Onsager's lower bound for Ir¹²⁺

The iridium ion Ir¹²⁺ has 65 electrons and a fixed nucleus, with H = Σᵢ(−½∇ᵢ² − 77/rᵢ) + W (continuum, nonrelativistic, atomic units), where W sums 1/rᵢⱼ over 2080 pairs. Bound its lowest energy E by replacing W with a one-electron potential.

Bounds are rounded outwards (lower ones down, upper ones up). Gaps and percentages come from the printed numbers.

The Hartree–Fock determinant [Kr] 4d¹⁰ 4f¹⁴ 5s² 5p³ ⁴S° gives E ≤ −16763. Its repulsion, 5876, is a spherical Hartree energy of 6193 less X = 317 for exchange and self-interaction. Dropping W leaves hydrogenic shells with 2, 8, 18, 32 and 5 electrons, so E ≥ −77²(2/2 + 8/8 + 18/18 + 32/32 + 5/50) ≥ −24309.

Smear each electron into a unit cloud ∝ exp(−|x − xᵢ|²/s²). By Newton's theorem two clouds repel by at most 1/rᵢⱼ, and the 65 clouds minus any screening charge σ have positive Coulomb energy, a square that we drop. If σ is a sum of Gaussians with charges q and radii a,

W ≥ Σᵢu(rᵢ) − D,  u(r) = Σq erf(r/√(a² + s²))/r − 1/(√(2π)s),  D = ΣΣqq′/√(π(a² + a′²)).

The electrons are now independent, so E is at least the sum of the 65 lowest levels of −½∇² − 77/r + u, less D. One Gaussian, with q = 52.1, a = 0.21 and s = 0.06, makes u = 52.1 erf(r/√0.0477)/r − 1/(0.06√(2π)) and D = 52.1²/(0.21√(2π)) ≤ 5156.64. Sturm counts bound the levels from below, per electron: 1s² −2702.93, 2s² −491.23, 2p⁶ −487.74, 3s² −121.58, 3p⁶ −116.01, 3d¹⁰ −103.71, 4s² −46.42, 4p⁶ −43.34, 4d¹⁰ −36.91, 5s² −27.95, 4f¹⁴ −27.22, 5p³ −26.64, so E ≥ −12529.96 − 5156.64 ≥ −17687.

Mean radii run from 0.020 to 1.1, so let each electron take, at each r, the allowed s that makes u largest. Each row refits the parameters (the first four rows start from the later ones), and its gap is measured from −16763.

Gaussians in σ | total charge | allowed widths | E ≥ | gap | gap/X | seconds
1 | 52.1 | 0.06 | −17687 | 924 | 2.91 | 0.9
4 | 65 | 0.049 | −17367 | 604 | 1.91 | 1
5 | 65.1 | 0.029, 0.097 | −17168 | 405 | 1.28 | 1
5 | 64.95 | 0.023, 0.052, 0.13 | −17117 | 354 | 1.12 | 2
1 | 50.6 | all | −17510 | 747 | 2.36 | 0.7
2 | 62.1 | all | −17108 | 345 | 1.09 | 0.9
3 | 63.5 | all | −17072 | 309 | 0.975 | 2
4 | 63.9 | all | −17069 | 306 | 0.965 | 3
5 | 64.9 | all | −17068 | 305 | 0.962 | 4

Of the first row's gap, more Gaussians alone remove 35%, free widths alone 19%, and both 67%.

With the single width 0.049, (q, a) = (5.8, 0.06), (16.4, 0.13), (31.3, 0.37), (11.5, 0.74) gives D ≤ 5825.30 and, per electron, the lower bounds 1s² −2646.34, 2s² −457.51, 2p⁶ −448.28, 3s² −115.29, 3p⁶ −108.36, 3d¹⁰ −92.61, 4s² −35.17, 4p⁶ −31.99, 4d¹⁰ −25.54, 5s² −17.47, 4f¹⁴ −16.83, 5p³ −16.38, so E ≥ −11541.60 − 5825.30 ≥ −17367.

The last row's (q, a) = (1.7, 0.019), (5.2, 0.052), (15, 0.13), (31.8, 0.36), (11.2, 0.74) gives D ≤ 6121.35 (the unrounded sum of self-energies near 60.7, 207, 690, 1121, 67.6 and cross terms near 180, 219, 169, 29.0, 629, 513, 88.6, 1406, 252, 488). At a few radii, with one term for each Gaussian and the smeared electron's self-energy last, adding the terms as rounded:

r | best s | u(r) | screened charge 77 − ru
0.01 | 0.013 | 78 + 108 + 129 + 100 + 17 − 31 = 401 | 73.0
0.03 | 0.019 | 50 + 96 + 127 + 99 + 17 − 21 = 368 | 66.0
0.1 | 0.039 | 17.0 + 50.5 + 105.4 + 96.6 + 17.0 − 10.2 = 276.3 | 49.4
0.3 | 0.092 | 5.7 + 17.3 + 49.6 + 79.1 + 16.1 − 4.3 = 163.5 | 28.0
1 | 0.34 | 1.70 + 5.20 + 15.00 + 31.66 + 10.28 − 1.17 = 62.67 | 14.3
3 | 1.3 | 0.57 + 1.73 + 4.99 + 10.58 + 3.72 − 0.31 = 21.28 | 13.2

Its lowest levels, beside those of the bare nucleus:

subshell | electrons | −77²/2n² | level ≥ | running sum
1s | 2 | −2965 | −2578.36 | −5156.72
2s | 2 | −741 | −439.31 | −6035.34
2p | 6 | −741 | −423.80 | −8578.14
3s | 2 | −329 | −109.90 | −8797.94
3p | 6 | −329 | −102.33 | −9411.92
3d | 10 | −329 | −87.85 | −10290.42
4s | 2 | −185 | −30.28 | −10350.98
4p | 6 | −185 | −26.96 | −10512.74
4d | 10 | −185 | −20.76 | −10720.34
4f | 14 | −185 | −12.38 | −10893.66
5s | 2 | −119 | −11.15 | −10915.96
5p | 3 | −119 | −9.95 | −10945.81

So E ≥ −10945.81 − 6121.35 ≥ −17068, and the gap of 305 is 1.8% of the upper bound's size and 5.2% of the repulsion. Deleting each Gaussian in turn, without refitting, costs 62, 281, 1019, 1390 and 75.

Evaluating each step in the determinant splits the gap (uncertified):

source | first row | last row
smearing | 378 | 132
square: clouds about their mean | 233 | 169
square: that mean minus σ | 254 | 1
the rest: orbital relaxation, mesh and rounding | 59 | 3

The hole energy, u minus the potential of σ, stands in for exchange. Per electron:

orbital | ⟨r⟩ | s there | exchange | hole energy | ratio
1s | 0.020 | 0.016 | −27.0 | −41.1 | 1.5
2s | 0.083 | 0.034 | −11.1 | −19.3 | 1.7
2p | 0.070 | 0.031 | −11.0 | −21.4 | 1.9
3s | 0.21 | 0.068 | −5.56 | −10.1 | 1.8
3p | 0.20 | 0.065 | −5.42 | −10.6 | 2.0
3d | 0.17 | 0.057 | −5.24 | −11.2 | 2.1
4s | 0.46 | 0.13 | −2.90 | −5.25 | 1.8
4p | 0.47 | 0.13 | −2.74 | −5.25 | 1.9
4d | 0.48 | 0.14 | −2.45 | −5.10 | 2.1
4f | 0.50 | 0.14 | −1.98 | −4.66 | 2.4
5s | 1.0 | 0.34 | −0.870 | −2.13 | 2.4
5p | 1.1 | 0.38 | −0.856 | −2.01 | 2.3

Summed over the determinant's electrons, hole energies overshoot exchange by 28, 79, 100, 84 and 6.0 in shells n = 1, 2, 3, 4 and 5. The gap is 32 times the 5p orbital's binding energy, 9.44, far too coarse for ionization energies.